Young-diagram inequalities for an SU(5) strip with two sites, one triangle and two pentagons per cell

For each n ∈ ℤ, the sites aₙ and bₙ have five states (colours), P swaps two sites, and

H = Σₙ [2 [P(aₙ, bₙ) + P(aₙ, aₙ₊₂)] + P(aₙ, bₙ₊₁) + P(bₙ, aₙ₊₂)].

Bound the ground-state energy per cell, e, in exact rationals.

Bounds are rounded outwards (lower ones down, upper ones up). The gap and percentages come from the printed bounds.

Averaged over n, let x = ⟨P(aₙ, bₙ)⟩, y = ⟨P(aₙ, bₙ₊₁)⟩, z = ⟨P(aₙ, aₙ₊₂)⟩ and u = ⟨P(bₙ, aₙ₊₂)⟩, so that e = 2x + y + 2z + u. A block here is two groups of sites, with one coupling inside each and one between them. The sum P(A) of all swaps in a group equals Σ(column − row) over the boxes of its Young diagram, which has at most five rows and is written by row lengths. The swaps across are P(A; B) = P(A ∪ B) − P(A) − P(B), and α⊗β → γ gives the diagrams of A, B and A ∪ B. A block's lowest level is a linear inequality on the means, and a linear program combines these.

Single bonds give x ≥ −1, y ≥ −1, z ≥ −1 and u ≥ −1, so e ≥ −2 − 1 − 2 − 1 = −6. Such blocks of three, four or five gain nothing in x, y, z and u alone.

Blocks of six sites:
- P(a₁, b₁, b₃, b₄, a₅; a₃) is least for [2111]⊗[1] → [21111], at −9 + 5 = −4, so x + y + 2z + u ≥ −4 (the last optimum had −5).
Then e = x + (x + y + 2z + u) ≥ −1 − 4 = −5. An optimal point is x = −1, y = 0, z = −1, u = −1.

All two-group blocks of up to six among nine consecutive sites (ordered a₁, b₁, a₂, …), with 16 unknowns, stay at −5.

From above, take products of antisymmetrized blocks. A swap is −1 inside one, and between blocks its mean is the chance of equal colours. Periods of 1, 2, 3, 4 and 5 cells were searched.
- Single sites, repeated every three cells: give colour 1 to a₁, b₃, colour 2 to b₁, a₂ and colour 3 to b₂, a₃. Then x = 0, y = 0, z = 0 and u = 0, so e ≤ 0.
- Pairs, repeated every four cells: antisymmetrize a₁b₁ in colours {1, 2}, a₂b₂ in colours {3, 4}, a₃b₃ in colours {3, 5} and a₄b₄ in colours {1, 2}. Then x = −1, y = (2×0 + 1/4 + 1/2)/4 = 3/16, z = 0 and u = 0, so e ≤ −29/16 = −1.8125.
- Up to five sites, repeated every five cells: antisymmetrize a₁b₁a₃b₃a₅ in a singlet and a₂b₂a₄b₄b₅ in a singlet. Then x = (−4×1 + 1/5)/5 = −19/25, y = (4×1/5 − 1)/5 = −1/25, z = (−3×1 + 2×1/5)/5 = −13/25 and u = (−3×1 + 2×1/5)/5 = −13/25, so e ≤ −78/25 = −3.12.

Numerically, weighted clusters of 7 sites certify e ≥ −5.141 (0.2 s), and a matrix-product state of bond dimension 32 certifies e ≤ −3.278 (47 s). The gap between the rational bounds −5 and −78/25 is 1.88, about 42% of the best upper bound's depth below the infinite-temperature energy of 1.2.

The matrix-product state has x = −0.875, y = −0.016, z = −0.443 and u = −0.628 (uncertified).

With coupling J on the y and u bonds, e = 2x + Jy + 2z + Ju. Other blocks then matter too:
- 2P(a₁, a₃; b₁) − P(a₁, a₃) is least for [11]⊗[1] → [111], at 2(−3 + 1) − (−1) = −3, tied with [2]⊗[1] → [21], so 2x − z + 2u ≥ −3.

J | optimal x, y, z, u | e ≥
0 to 1 | −1, 0, −1, −1 | −4 − J
1 to 2 | −1, −1, −3/5, −4/5 | −16/5 − (9/5)J
2 to 8 | −4/5, −1, −3/5, −1 | −14/5 − 2J